# A lower bound from separate bonds, with squares for the couplings between them: two B–C π bonds of the singlet B=C=N[CH] with its C2–B–H5 angle at 140°

The singlet C₂H₂BN (SMILES B=C=N[CH], with its heavy atoms numbered from the left), with its C2–B–H5 angle set to 140°. It lies in the xy plane. Bond lengths in Å: B–C2 1.35. We keep 4 electrons in 4 atom-centred combinations of RHF/6-31G orbitals, and freeze the other 22. They are 1 = pz(B), 2 = pz(C2), 3 = p(B), 4 = p(C2). Only the Coulomb integrals (pp|qq) and the larger exchange integrals (pq|pq) are kept, and the mean field of the others is included in h.

H = Σ h_pq E_pq + ½ Σ (pq|rs) (E_pq E_rs − δ_qr E_ps), where E_pq = a†_p↑ a_q↑ + a†_p↓ a_q↓. It is defined by these rounded integrals, in units of 5 millihartree, with h_pq = h_qp and (pq|rs) = (qp|rs) = (rs|pq). Any others are zero.
h11 = −218, h22 = −304, h33 = −221, h44 = −301, h12 = −28, h34 = −28
(11|11) = 98, (11|22) = 58, (11|33) = 88, (11|44) = 55, (22|22) = 106, (22|33) = 56, (22|44) = 93, (33|33) = 101, (33|44) = 56, (44|44) = 101
(13|13) = 6

Proved bounds are rounded outwards, the gaps between them come from the printed numbers, and a number after “at most” is rounded up. Means, estimates and other approximate numbers below are rounded one at a time, so a list of them can miss its exact total in the last digit, and one that shows as zero may just be small. The bounds and gains that are used to compare choices come from unrounded coefficients, so a proof with rounded ones can differ from them. Choices that are combined are tuned again together, so their gains do not simply add.

The aim is to bound the lowest energy E of 4 electrons from below, while solving nothing larger than two orbitals. Write E12 for E_pq with p = 1 and q = 2, n1 = E11, T12 = E12 + E21, d1 = n1 (n1 − 1)/2 for double occupation, and |X|² = X†X.

An exchange integral K = (pq|pq) contributes −½ K n_p n_q − 2K S_p·S_q + K P_pq to H, where S_p is the spin in orbital p and P_pq = (E_pq² + E_qp²)/2 moves a pair. Between fragments, count its first term as part of the Coulomb repulsion.

## Choosing the fragments

Keep together pairs of orbitals that form bonds in the Hartree–Fock state, and give each fragment the number of electrons that it has there, rounded:
A: orbitals 1 and 2, joined by h12 = −28, with two electrons
B: orbitals 3 and 4, joined by h34 = −28, with two electrons
Solving each bond in the mean field of the rest gives occupations near m = (0.6, 1.4, 0.6, 1.4). The potential that these put on each orbital from the other fragments is (128, 163.8, 129.4, 163.2). Measure each fragment's excess of electrons Q, and each bond's dipole D, from them:
QA = n1 + n2 − 2, QB = n3 + n4 − 2
DA = (n1 − n2)/2 + 0.4, DB = (n3 − n4)/2 + 0.4

Then, with the mean field's double counting as the constant,
H = −306.12 + HA + HB + W − 12 S1·S3 + 6 P13
HA = −90 n1 − 140.2 n2 + 98 d1 + 106 d2 + 58 n1 n2 − 28 T12
HB = −91.6 n3 − 137.8 n4 + 101 d3 + 101 d4 + 56 n3 n4 − 28 T34
W = 72.25 QA QB − 3.5 QA DB − 4.5 QB DA + 67 DA DB

## A trial state

Each bond's lowest singlet comes from a 3 × 3 matrix. With the electrons created in the order of their orbitals, up before down, the fragments' states are close to
φA = 16|20⟩ + 39|↑↓⟩ − 39|↓↑⟩ + 50|02⟩, with ⟨HA⟩ ≈ −218.89 and ⟨DA²⟩ ≈ 0.33
φB = 16|20⟩ + 40|↑↓⟩ − 40|↓↑⟩ + 50|02⟩, with ⟨HB⟩ ≈ −219.63 and ⟨DB²⟩ ≈ 0.32
From the unrounded means, their product Φ has an energy of about −744.62. Mixing in a little of what the couplings do to it, in amounts that are tuned numerically with the whole of H, gives
ψ = (1 − 0.34 DA DB) Φ
and summing exactly over its determinants shows that E ≤ −747.45.

## A first bound

Each P_pq − 2 S_p·S_q is at least −1, as its two parts act on different occupations, so the exchange contributes at least −6. W has only cross terms, and since 2xy ≥ −x² − y², it becomes a sum of squares once enough of each Q² and D² is added. What is added is subtracted from that fragment's Hamiltonian. The amounts are tuned numerically. A Q² costs nothing so long as the fragment still prefers its own number of electrons, but a D² costs its mean value, so the tuning keeps those small.

Completing squares exactly, with the last Q eliminated, confirms that
W + 52.2 QA² + 51.3 QB² + 33.8 DA² + 33.8 DB² ≥ 0.
Subtract from each fragment's Hamiltonian all the terms that were added for it to complete squares, and also μQ, with μ = −7, which changes nothing as the Q add up to zero. Its lowest levels with each number of electrons, rounded down, are then these.

| fragment | 0 | 1 | 2 | 3 | 4 |
| --- | --- | --- | --- | --- | --- |
| A | −228.21 | −218.46 | −231.42 | −215.37 | −224.61 |
| B | −224.61 | −216.46 | −232.13 | −218.86 | −229.41 |

Adding the lowest of each gives E ≥ −306.12 − 6 − 231.42 − 232.13 = −775.67.

The lower bound is at most 28.22 below the upper bound. Evaluating each nonnegative part in ψ shows where that slack lies.

| part | slack |
| --- | --- |
| the bound on the exchange | 6.00 |
| the quadratic form | 17.49 |
| fragment A, above its lowest level | 2.31 |
| fragment B, above its lowest level | 2.41 |
| rounding of the total and of the rows above | 0.01 |

## What to improve

The couplings lower the energy from Φ to ψ by only about 2.83, as they act at second order, while this bound pays for them at first order. The cure is to use squares whose large part gives zero on Φ.

With the best coefficients, better squares would gain this much (computed, not proved).

| better squares for | gain |
| --- | --- |
| the exchange | 4.80 |
| the dipoles | 19.83 |

Treat the exchange and the dipoles. Together they could gain about 24.67.

Besides rounding, two things can make a proof fall short: its tuning leaves safety margins, and it doesn't split a coupling between two fragments if either unrounded part would be under a fifth of it.

## Squares for the exchange

The spin S_p of one orbital in a bond turns the bond's singlet into its triplet. So does the anti-Hermitian spin current S_pq − S_qp, where S_pq = ½ a_p† σ a_q with σ the Pauli matrices. A combination Y of the two annihilates the singlet if, apart from its sign, the current's coefficient is the covalent amplitude divided by the sum of the ionic ones. Rounding that gives
Y1 = S1 − 0.59(S12 − S21)
Y3 = S3 − 0.61(S34 − S43)

For a spin S_r in another fragment, summing over components, |α Y_p + ½ τ S_r|²/α = τ S_p·S_r + α |Y_p|² + (τ²/4α) S_r², and α can grow until an excited level of p's fragment comes down to its ground state. With tuned values, and rounding up,
−4 S1·S3 + 9.9|Y1|² + 0.41 S3² ≥ 0
−8 S1·S3 + 18|Y3|² + 0.89 S1² ≥ 0

Removing a pair from orbital p, with b_p = a_p↓ a_p↑, either starts from Q > 0 in its fragment or ends at Q < −1. With brackets for the projectors on these, and e_p = 1 − n_p + d_p for an empty orbital, the squares |α b_p [Q > 0] + τ b_q|²/α + |α′ b_p† [Q < −1] + τ b_q†|²/α′ give, after rounding up,
3 P13 + 18 d1 [QA > 0] + 0.5 d3 + 40 e1 [QA < −1] + 0.23 e3 ≥ 0
3 P13 + 17 d3 [QB > 0] + 0.53 d1 + 51 e3 [QB < −1] + 0.18 e1 ≥ 0

## Squares for the dispersion

Give half of each product of two dipoles to each of its bonds. The terms of W with a dipole are then Σ D V, where the fields are
VA = −4.5 QB + 33.5 DB
VB = −3.5 QA + 33.5 DA
D doesn't vanish on a bond's state φ, but the anti-Hermitian current E_pq − E_qp excites φ in nearly the same way. So R = D + y (E_pq − E_qp) nearly annihilates it, when y minimizes the length of Rφ:
RA = DA − 0.36(E12 − E21), with ⟨|RA|²⟩ ≈ 0.010 in φA
RB = DB − 0.35(E34 − E43), with ⟨|RB|²⟩ ≈ 0.012 in φB
The current drops out of the cross term of the square w |R + V/2w|² = w |R|² + D V + V²/4w, because it commutes with V. That replaces D V by −V²/4w, a polarization energy, and subtracts w |R|² from the bond's Hamiltonian. So w can grow until that brings one of the bond's other levels down to φ. Tuning all the coefficients together gives w = 46.1 for A and w = 43.4 for B. What is left of W is its terms with two Q, which we call W′.

## The improved bound

Completing squares exactly, with the last Q eliminated, confirms that
W′ − VA²/184.4 − VB²/173.6 + 42.1 QA² + 39.7 QB² + 6.6 DA² + 6.3 DB² ≥ 0.
Subtract from each fragment's Hamiltonian all the terms that were added for it to complete squares, and also μQ, with μ = −1, which changes nothing as the Q add up to zero. Its lowest levels with each number of electrons, rounded down, are then these.

| fragment | 0 | 1 | 2 | 3 | 4 |
| --- | --- | --- | --- | --- | --- |
| A | −219.02 | −199.53 | −222.25 | −220.62 | −217.77 |
| B | −219.99 | −198.94 | −222.65 | −220.95 | −215.06 |

Adding the lowest of each gives E ≥ −306.12 − 222.25 − 222.65 = −751.02.

The lower bound is at most 3.57 below the upper bound. Evaluating each nonnegative part in ψ shows where that slack lies.

| part | slack |
| --- | --- |
| the squares for S1·S3 | 0.62 |
| the squares for P13 | 0.22 |
| the square with RA | 0.85 |
| the square with RB | 0.97 |
| the quadratic form | 0.11 |
| fragment A, above its lowest level | 0.43 |
| fragment B, above its lowest level | 0.37 |

## Result

So −751.02 ≤ E ≤ −747.45 is proved for this Hamiltonian. The window is 3.57 wide (about 18 millihartree). Diagonalizing in floating point gives E ≈ −747.85, which isn't part of the proof.

# The same method for the π electrons of methyl vinyl ketone with its C3–C4 bond stretched to 1.95 Å

Methyl vinyl ketone (C₄H₆O, SMILES C=CC(C)=O, with its heavy atoms numbered from the left), with its C3–C4 bond stretched from 1.51 to 1.95 Å. Bond lengths in Å: C1–C2 1.33; C3–O 1.21. We keep 4 electrons in 4 atom-centred combinations of RHF/6-31G orbitals, and freeze the other 34. They are 1 = p(C1), 2 = p(C2), 3 = p(C3), 4 = p(O). Only the Coulomb integrals (pp|qq) are kept, and the mean field of the others is included in h.

H = Σ h_pq E_pq + ½ Σ (pq|rs) (E_pq E_rs − δ_qr E_ps), where E_pq = a†_p↑ a_q↑ + a†_p↓ a_q↓. It is defined by these rounded integrals, in units of 10 millihartree, with h_pq = h_qp and (pq|rs) = (qp|rs) = (rs|pq). Any others are zero.
h11 = −107, h22 = −122, h33 = −127, h44 = −149, h12 = −15, h13 = 1, h14 = −1, h23 = −12, h24 = 2, h34 = −17
(11|11) = 61, (11|22) = 33, (11|33) = 20, (11|44) = 18, (22|22) = 63, (22|33) = 31, (22|44) = 21, (33|33) = 65, (33|44) = 37, (44|44) = 82

The aim is to bound the lowest energy E of 4 electrons from below, while solving nothing larger than two orbitals.

## Choosing the fragments

Keep together pairs of orbitals that form bonds in the Hartree–Fock state, and give each fragment the number of electrons that it has there, rounded:
A: orbitals 1 and 2, joined by h12 = −15, with two electrons
B: orbitals 3 and 4, joined by h34 = −17, with two electrons
Solving each bond in the mean field of the rest gives occupations near m = (1, 1, 0.7, 1.3). The potential that these put on each orbital from the other fragments is (37.4, 49, 51, 39). Measure each fragment's excess of electrons Q, and each bond's dipole D, from them:
QA = n1 + n2 − 2, QB = n3 + n4 − 2
DA = (n1 − n2)/2, DB = (n3 − n4)/2 + 0.3

Then, with the mean field's double counting as the constant,
H = −86.4 + HA + HB + W + T13 − T14 − 12 T23 + 2 T24
HA = −69.6 n1 − 73 n2 + 61 d1 + 63 d2 + 33 n1 n2 − 15 T12
HB = −76 n3 − 110 n4 + 65 d3 + 82 d4 + 37 n3 n4 − 17 T34
W = 22.5 QA QB + 6 QA DB − 7 QB DA − 8 DA DB

## A trial state

Each bond's lowest singlet comes from a 3 × 3 matrix. With the electrons created in the order of their orbitals, up before down, the fragments' states are close to
φA = 30|20⟩ + 50|↑↓⟩ − 50|↓↑⟩ + 33|02⟩, with ⟨HA⟩ ≈ −128.45 and ⟨DA²⟩ ≈ 0.28
φB = 20|20⟩ + 50|↑↓⟩ − 50|↓↑⟩ + 49|02⟩, with ⟨HB⟩ ≈ −172.51 and ⟨DB²⟩ ≈ 0.30
From the unrounded means, their product Φ has an energy of about −387.35. Mixing in a little of what the couplings do to it, in amounts that are tuned numerically with the whole of H, gives
ψ = (1 + 0.08 DA DB − 0.05 E13 + 0.02 E14 + 0.11 E23 + 0.03 E31 + 0.17 E32 − 0.08 E42) Φ
and summing exactly over its determinants shows that E ≤ −390.00.

## A first bound

Each T lies between −2 and 2, so the hops between fragments contribute at least −32.

Completing squares exactly, with the last Q eliminated, confirms that
W + 25.7 QA² + 30.2 QB² + 4.7 DA² + 4.7 DB² ≥ 0.
Subtract from each fragment's Hamiltonian all the terms that were added for it to complete squares, and also μQ, with μ = −13, which changes nothing as the Q add up to zero. Its lowest levels with each number of electrons, rounded down, are then these.

| fragment | 0 | 1 | 2 | 3 | 4 |
| --- | --- | --- | --- | --- | --- |
| A | −128.80 | −126.28 | −129.86 | −114.80 | −106.00 |
| B | −147.23 | −160.87 | −173.93 | −168.72 | −172.23 |

Adding the lowest of each gives E ≥ −86.4 − 32 − 129.86 − 173.93 = −422.19.

The lower bound is at most 32.19 below the upper bound.

| part | slack |
| --- | --- |
| the bound on the hops | 27.39 |
| the quadratic form | 4.04 |
| fragment A, above its lowest level | 0.38 |
| fragment B, above its lowest level | 0.37 |
| rounding of the total and of the rows above | 0.01 |

## What to improve

The couplings lower the energy from Φ to ψ by only about 2.65, as they act at second order, while this bound pays for them at first order.

For the hops, it may help to use each bond's bonding and antibonding orbitals, which are nearly full and nearly empty unless the bond is stretched. Name them after the bond, with a star for antibonding. Before normalizing, simple ones are
A = (1, 1) and A* = (1, −1) on orbitals 1 and 2, with ⟨nA*⟩ ≈ 0.10 in φA
B = (3, 4) and B* = (4, −3) on orbitals 3 and 4, with ⟨nB*⟩ ≈ 0.08 in φB
Between the normalized orbitals, the hops are
−(29/√50) T(A, B) − (47/√50) T(A, B*) + (27/√50) T(A*, B) + (61/√50) T(A*, B*)

With the best coefficients, better squares would gain this much (computed, not proved).

| better squares for | gain |
| --- | --- |
| the hops as they stand | 12.61 |
| the hops in terms of bonding and antibonding orbitals | 21.08 |
| the dipoles | 2.40 |

Combined with the dipoles, the two ways of treating the hops would gain about 17.18 and 23.32 in all, when tuned together. Treat the hops in terms of bonding and antibonding orbitals and the dipoles.

## Squares for the hops that Pauli's principle blocks

A hop τ T between two nearly full orbitals p and q can hardly act. Summing over spin, |α a_p† − τ a_q†|²/α = τ T_pq + α (2 − n_p) + (τ²/α)(2 − n_q), in which both new terms nearly vanish on Φ. Between two nearly empty orbitals, use |α a_p + τ a_q|²/α in the same way. With α tuned, and rounding up,
−(29/√50) T(A, B) + 3.43(2 − nA) + 4.91(2 − nB) ≥ 0
(61/√50) T(A*, B*) + 9.27 nA* + 8.03 nB* ≥ 0

## Squares for the charge transfer

Let [Q > 0] and [Q < 0] project on too many and too few electrons in the fragment of orbital p. Removing an electron from p either starts from Q > 0 or ends at Q < 0, so, summing over spin,
|α a_p [Q > 0] + τ a_q|²/α + |α′ a_p† [Q < 0] − τ a_q†|²/α′ = τ T_pq + α n_p [Q > 0] + (τ²/α) n_q + α′ (2 − n_p) [Q < 0] + (τ²/α′)(2 − n_q).
The terms with α and α′ act only on ionized fragments, whose levels have room to come down. A hop's coefficient can be split into a part τ for each of its ends, to use the room in both fragments. With tuned values, and rounding up,
−(23/√50) T(A, B*) + 6.4 nA [QA > 0] + 1.66 nB* + 9.9(2 − nA) [QA < 0] + 1.07(2 − nB*) ≥ 0
−(24/√50) T(A, B*) + 10 nB* [QB > 0] + 1.16 nA + 6.42(2 − nB*) [QB < 0] + 1.8(2 − nA) ≥ 0
(27/√50) T(A*, B) + 16 nA* [QA > 0] + 0.92 nB + 3.85(2 − nA*) [QA < 0] + 3.79(2 − nB) ≥ 0

## Squares for the dispersion

The terms of W with a dipole are then Σ D V, where the fields are
VA = −7 QB − 4 DB
VB = 6 QA − 4 DA
D doesn't vanish on a bond's state φ, but the anti-Hermitian current E_pq − E_qp excites φ in nearly the same way. So R = D + y (E_pq − E_qp) nearly annihilates it, when y minimizes the length of Rφ:
RA = DA − 0.31(E12 − E21), with ⟨|RA|²⟩ ≈ 0.001 in φA
RB = DB − 0.32(E34 − E43), with ⟨|RB|²⟩ ≈ 0.014 in φB
Tuning all the coefficients together gives w = 9.6 for A and w = 8.6 for B.

## The improved bound

Completing squares exactly, with the last Q eliminated, confirms that
W′ − VA²/38.4 − VB²/34.4 + 5.6 QA² + 20.6 QB² + 1.3 DA² + 1.3 DB² ≥ 0.
Subtract from each fragment's Hamiltonian all the terms that were added for it to complete squares, and also μQ, with μ = −16, which changes nothing as the Q add up to zero. Its lowest levels with each number of electrons, rounded down, are then these.

| fragment | 0 | 1 | 2 | 3 | 4 |
| --- | --- | --- | --- | --- | --- |
| A | −92.36 | −133.12 | −133.37 | −131.91 | −85.26 |
| B | −147.68 | −179.22 | −179.44 | −178.57 | −169.52 |

Adding the lowest of each gives E ≥ −86.4 − 133.37 − 179.44 = −399.21.

The lower bound is at most 9.21 below the upper bound.

| part | slack |
| --- | --- |
| the squares for T(A, B) | 0.84 |
| the squares for T(A, B*) | 2.11 |
| the squares for T(A*, B) | 1.71 |
| the squares for T(A*, B*) | 1.53 |
| the square with RA | 0.13 |
| the square with RB | 0.23 |
| the quadratic form | 0.54 |
| fragment A, above its lowest level | 0.94 |
| fragment B, above its lowest level | 1.17 |
| rounding of the total and of the rows above | 0.01 |

## Result

So −399.21 ≤ E ≤ −390.00 is proved for this Hamiltonian. The window is 9.21 wide (about 92 millihartree). Diagonalizing in floating point gives E ≈ −390.24, which isn't part of the proof.